Delsarte–Yudin bounds for 20 axes on ℝP² with the soft-core repulsion 1/(1 + (r/0.6)³)

N = 20 undirected axes in ℝ³ act as classical particles. Two at an angle θ have the distance r = sin θ. The energy E sums 1/(1 + (r/0.6)³) over all 190 pairs, and E₀ is its minimum. Particles may coincide.

Bounds are rounded outwards (lower ones down, upper ones up). Gaps and the slack on the trial come from the printed bounds, and shares of the slack are rounded so that they add up.

Write 1/(1 + (r/0.6)³) as f(t), with t = cos²θ. The zonal polynomials of ℝP² are P₁ = (3t − 1)/2, P₂ = (35t² − 30t + 3)/8, P₃ = (231t³ − 315t² + 105t − 5)/16, P₄ = (6435t⁴ − 12012t³ + 6930t² − 1260t + 35)/128, P₅ = (46189t⁵ − 109395t⁴ + 90090t³ − 30030t² + 3465t − 63)/256, … By the addition theorem, each structure factor S_k = 1 + (1/10) Σ_pairs P_k(t) is a sum of squares. For h = Σ c_k P_k,
E = 200 c₀ − 10 h(1) + Σ_pairs (f − h) + 10 Σ_(k≥1) c_k S_k,
so E₀ ≥ 200 c₀ − 10 h(1) if h ≤ f and c₁, c₂, … ≥ 0. Numerically f = 0.350 + 0.467 P₁ + 0.195 P₂ + 0.0366 P₃ − 0.0125 P₄ − 0.0164 P₅ − 0.0100 P₆ + … The negative P₄ term rules out h = f.

Linear programs find h, and interval arithmetic proves h ≤ f. The dual optimum (uncertified) gives a particle w partners at each contact point t, and its first negative S_k shows the least degree worth trying next.
degree | t (w) with w ≥ 0.01 | f(t) | lower bound | next S_k ≤ −0.002 (k ≤ 30) | seconds
1 | 0.298 (19) | 0.269 | 51.05 | S₂ = −5.7 | 0.04
2 | 0 (8.3), 0.529 (10.7) | 0.178, 0.401 | 57.64 | S₃ = −3.9 | 0.03
3 | 0.037 (8.7), 0.48 (9.4), 1 (0.81) | 0.186, 0.365, 1 | 58.902 | S₆ = −2.2 | 0.05
6 | 0 (5.3), 0.092 (3.1), 0.465 (9.7), 1 (0.88) | 0.178, 0.2, 0.356, 1 | 58.915 | S₉ = −0.13 | 0.06
9 | 0.001 (5.4), 0.096 (3.1), 0.466 (9.6), 1 (0.88) | 0.178, 0.201, 0.356, 1 | 58.915 | – | 0.07

The best of 300 descents puts the particles on 11 sites, to within r = 0.02: 9 sites holding 2 and 2 sites holding 1. Between sites t runs from 0.001 to 0.608. Its S_k start 0.0016, 0.014, 0.30, 5.4, 1.1, 0.55. Its verified energy gives 58.915 ≤ E₀ ≤ 59.088. Random positions average 66.554, so the correlation energy (the amount that the upper bound saves) is 7.466. Relative to the correlation energy, the gap is 108% at degree 1, 19% at 2, 2.5% at 3, 2.3% at 6 and 2.3% at 9.

A short certificate is exactly
h = 0.34449 + 0.4455 P₁ + 0.1766 P₂ + 0.0334 P₃,
with h ≤ f proved on 21 subintervals. It has h(1) = 0.99999 against f(1) = 1, so E₀ ≥ 58.898. Its slack on the trial is 0.190. From unrounded values, the S_k supply 69.6% of that, including S₁ (3.7%), S₂ (12.7%) and S₃ (53.2%). The table shares out the rest, assigning the trial's pairs to the nearest local minimum of f − h.
t | P₁, P₂, P₃ | f | h | pairs | share of slack
0.036 | −0.446, 0.246, −0.101 | 0.18581 | 0.18581 | 79 | 4.0%
0.48 | 0.22, −0.417, −0.102 | 0.36550 | 0.36546 | 102 | 26.3%
1 | 1, 1, 1 | 1.00000 | 0.99999 | 9 | 0.1%

The same h gives E₀ ≥ 0.172245N² − 0.499995N for every N.
N | lower | trial's sites × occupancy | upper
18 | 46.807 | 6×2 + 6×1 | 47.103
19 | 52.680 | 8×2 + 3×1 | 52.942
20 | 58.898 | 9×2 + 2×1 | 59.088
21 | 65.460 | 10×2 + 1×1 | 65.567
22 | 72.3666 | 11×2 | 72.4434

Must particles come close? If all pairs have r ≥ r₀, h ≤ f is only needed there, and degree 30 gives E ≥ 58.952 for r₀ = 0.05, E ≥ 59.043 for r₀ = 0.1 and E ≥ 59.242 for r₀ = 0.2. The last exceeds the upper bound, so every ground state has a pair with r < 0.2.